Weighted clusters for the spin-1/2 XXZ model on a bond-depleted simple cubic lattice, J = (1, 0.5, 0.4), Δ = 0.5

Spins 1/2 sit on an infinite simple cubic lattice with 2/9 of its bonds removed. Its 3D cell has three sites (A1, A2, B), and B(1,−1,0) is B shifted by (1,−1,0) cells. Each cell's seven bonds form three symmetry classes:
class 1, J₁ = 1: A1–B, A1–B(1,−1,0), A2–B, A2–B(1,−1,0) (making one-dimensional strands)
class 2, J₂ = 0.5: A1–A2(1,0,−1), A1–A2(0,1,−1) (making chains)
class 3, J₃ = 0.4: A1–A2(0,0,−1) (making dimers)
H = Σ J (SˣᵢSˣⱼ + SʸᵢSʸⱼ + Δ SᶻᵢSᶻⱼ) counts each bond once, with Δ = 0.5 and ħ = 1. Bound the ground-state energy per site, e.

Bounds are rounded outwards (lower ones down, upper ones up). Unless stated otherwise, gaps and percentages come from the printed numbers.

Let t₁, t₂, t₃ be the means of ⟨SˣSˣ + SʸSʸ⟩ over each class and z₁, z₂, z₃ those of ⟨SᶻSᶻ⟩ over each class. Then e = (4/3)t₁ + (1/3)t₂ + (2/15)t₃ + (2/3)z₁ + (1/6)z₂ + (1/15)z₃. One bond splits by its total Sᶻ, with levels −0.625, 0.375, 0.125 in class 1; −0.3125, 0.1875, 0.0625 in class 2; −0.25, 0.15, 0.05 in class 3. Term by term, e ≥ −(4/3) × 0.625 − (2/3) × 0.3125 − (1/3) × 0.25 = −1.1250.

Any state bounds e from above. These repeat a unit along the given cell vectors, perhaps with commuting or disjoint gates on top, so that interval arithmetic can evaluate them on the infinite lattice.
optimized unit | repeated by | e ≤
six unentangled spins | (1,0,0) (0,1,0) (0,0,2) | −0.45 + 10⁻⁶
six spins with 14 commuting gates exp(−iθSᶻSᶻ), one a bond, in local axes | (1,0,0) (0,1,0) (0,0,2) | −0.5219
two 12-site clusters | (2,0,0) (1,−2,0) (0,0,2) | −0.5101
two 12-site clusters joined by six 4-site gates | (2,−2,0) (1,1,0) (0,0,2) | −0.5233

For Anderson's cluster bound, spread one cell's total couplings, 4 for t₁, 1 for t₂, 0.4 for t₃, 2 for z₁, 0.5 for z₂ and 0.2 for z₃, over the matching terms in a cluster, to make an operator W. Averaged over its symmetry copies, ⟨W⟩ = 3e in the ground state, so e ≥ λ/3 for its lowest eigenvalue λ. The weights can be tuned, and other terms added with weights that cancel over equivalent places, since neither changes that average. These are six of 50 clusters tried with tuned weights, each the best trade-off of bound and simplicity in its size range, except V, picked as a weaker contrast:
I, a class-1 bond with four of its seven neighbours: A1, B, A2, B(1,−1,0), A2(0,0,−1), A2(0,1,−1)
II, a class-1 bond with six of its seven neighbours: A1, B, A1(−1,1,0), A2(0,1,−1), A2, B(1,−1,0), A2(0,0,−1), A2(−1,1,0)
III, a class-1 bond with its seven neighbours and one further site: A1, B, A1(−1,1,0), A2(0,1,−1), A2, B(1,−1,0), A2(0,0,−1), A2(−1,1,0), A2(1,0,−1), B(−1,1,0)
IV, a square with eight of its eleven neighbours: A1, B, A1(−1,1,0), A2(0,1,−1), A2, A2(−1,1,0), B(1,−1,0), B(−1,1,0), A2(0,0,−1), A2(−1,1,−1), A2(1,0,−1), A2(−1,2,−1)
V, a hexagon with four of its 16 neighbours and two further sites: A1, A2(0,0,−1), A1(−1,0,0), A2(−1,1,−1), A1(−1,1,0), A2(0,1,−1), B(−1,0,0), B(0,−1,0), B(1,0,−1), B(0,1,−1), A2(−1,0,0), A1(0,1,−1)
VI, a class-1 square with its ten neighbours: A1, B, A2, B(1,−1,0), A1(0,0,1), A2(0,0,−1), A1(−1,0,1), A1(0,−1,1), A2(1,0,−1), A2(0,1,−1), A1(1,−1,0), A1(−1,1,0), A2(1,−1,0), A2(−1,1,0)

The table has certified lower bounds on e, with the number of free weights in brackets. The gap is from a row's best bound to the best trial state's energy, relative to that energy's magnitude, 0.5233.
cluster | sites | bonds by class | equal weights | tuned weights | added pair terms | added four-site terms | gap | seconds
I | 6 | 4+1+1 | −0.6535 | −0.6362 (6) | −0.6362 (8) | −0.6362 (28) | 22% | 0.3
II | 8 | 6+2+1 | −0.6261 | −0.5908 (12) | −0.5903 (24) | not run | 13% | 0.5
III | 10 | 8+3+1 | −0.6105 | −0.5695 (18) | −0.5636 (48) | not run | 7.7% | 2
IV | 12 | 8+4+2 | −0.5949 | −0.5629 (8) | −0.5574 (26) | not run | 6.5% | 3
V | 12 | 8+4+2 | −0.6685 | −0.6633 (2) | none free | not run | 27% | 0.8
VI | 14 | 8+8+2 | −0.5737 | −0.5579 (4) | −0.5550 (10) | not run | 6.1% | 7
On VI, tuned weights close 31% of the gap from −0.5737 and added pair terms 5.8%. The 10 sites of III beat the 12 of V by 0.0997.

Number the sites of VI from 1 to 14. Each row's terms share its weight evenly.
for | terms | equal weight | mean in a ground state of that W | tuned weight
t₁ | 1–2, 1–4, 2–3, 3–4 | 2 | −0.258 | 2.9
t₁ | 2–12, 2–14, 4–11, 4–13 | 2 | −0.300 | 1.1
t₂ | 1–9, 1–10, 3–7, 3–8 | 0.5 | −0.255 | 1.4
t₂ | 7–14, 8–13, 9–11, 10–12 | 0.5 | −0.327 | −0.4
t₃ | 1–6, 3–5 | 0.4 | −0.298 | 0.4
z₁ | 1–2, 1–4, 2–3, 3–4 | 1 | −0.061 | 1
z₁ | 2–12, 2–14, 4–11, 4–13 | 1 | −0.088 | 1
z₂ | 1–9, 1–10, 3–7, 3–8 | 0.25 | −0.038 | 0
z₂ | 7–14, 8–13, 9–11, 10–12 | 0.25 | −0.095 | 0.5
z₃ | 1–6, 3–5 | 0.2 | −0.066 | 0.2
Equal weights let t₁ be −0.300 on 2–12 but −0.258 on the equivalent 1–2. Tuning gives these two terms the weights 0.28 and 0.73, and both means become −0.282 in a mixture of the tuned W's lowest states. For total Sᶻ = 0, 1, 2, 3, 4, W's lowest levels are −1.6739, −1.6610, −1.6195, −1.5432, −1.4144, and no other sector goes below the least of them. With these rounded weights, interval Cholesky factorization proves W ≥ −1.6740, so e ≥ −0.5580. The table's −0.5579 comes from a separate certificate, with the weights tuned to seven decimals.

That optimum still tells apart operators that the lattice makes equivalent. Added terms equalize the sets (a), (b) and (c) in turn, each the best of up to four tried, using three of the six further free weights.
set | added terms | mean just before its turn | weight
(a) | SˣSˣ + SʸSʸ on 1–7, 1–8, 3–9, 3–10 | −0.216 | 0.1
(a) | SˣSˣ + SʸSʸ on 7–12, 8–11, 9–13, 10–14 | −0.268 | −0.1
(b) | SˣSˣ + SʸSʸ on 1–11, 1–12, 3–13, 3–14 | 0.226 | −0.1
(b) | SˣSˣ + SʸSʸ on 7–8, 9–10 | 0.261 | 0.1
(c) | SˣSˣ + SʸSʸ on 1–3 | 0.229 | −0.2
(c) | SˣSˣ + SʸSʸ on 11–13, 12–14 | 0.238 | 0.2
The ten earlier weights are now 2.6, 1.4, 1.3, −0.3, 0.4, 1.5, 0.5, 0.1, 0.4, 0.2. With this rounding, W ≥ −1.6674, so e ≥ −0.5558, a gain of 0.0022. With unrounded weights, the three steps bring 64%, 26% and 10% of the gain. The table's −0.5550 comes from a separate certificate, with all ten free weights tuned to seven decimals.

The best lower bound is the table's entry for VI with added pair terms, whose certificate isn't printed. So −0.5550 ≤ e ≤ −0.5233, which is 0.0733 to 0.1050 below the unentangled state's −0.45. Quantum Monte Carlo on 1152 sites at temperature 1/40 gives an uncertified −0.5315 ± 0.0002, 74% of the way from the lower bound to the upper.
uncertified mean | optimum of cluster VI | best trial state | difference × coefficient in e
t₁ | −0.2833 | −0.2810 | 0.0031
t₂ | −0.2620 | −0.2277 | 0.0114
t₃ | −0.2571 | −0.2135 | 0.0058
z₁ | −0.0693 | −0.0621 | 0.0048
z₂ | −0.0431 | −0.0158 | 0.0046
z₃ | −0.0324 | −0.0057 | 0.0018
The last column adds up to 0.0315, which differs from cluster VI's gap of 0.0317 owing to rounding.

Retuning cluster IV, without added terms, at other values of Δ gives these bounds, beside some of its uncertified means:
Δ | e ≥ | z₁ | z₂ | z₃
−0.1 | −0.5051 | −0.05 | −0.03 | −0.02
0.1 | −0.5222 | −0.06 | −0.04 | −0.02
0.3 | −0.5413 | −0.06 | −0.04 | −0.03
0.7 | −0.5877 | −0.08 | −0.06 | −0.04
0.9 | −0.6176 | −0.10 | −0.08 | −0.06
1.3 | −0.7202 | −0.18 | −0.19 | −0.19
Used as a trial state at another Δ, the original ground state has energy e + ((4/3)z₁ + (1/3)z₂ + (2/15)z₃)(Δ − 0.5), which can't be below that row's bound. Since e ≤ −0.5233, Δ = 0.9 gives (4/3)z₁ + (1/3)z₂ + (2/15)z₃ ≥ (−0.6176 + 0.5233)/0.4 ≥ −0.236 and Δ = −0.1 gives (4/3)z₁ + (1/3)z₂ + (2/15)z₃ ≤ (−0.5051 + 0.5233)/(−0.6) ≤ −0.030.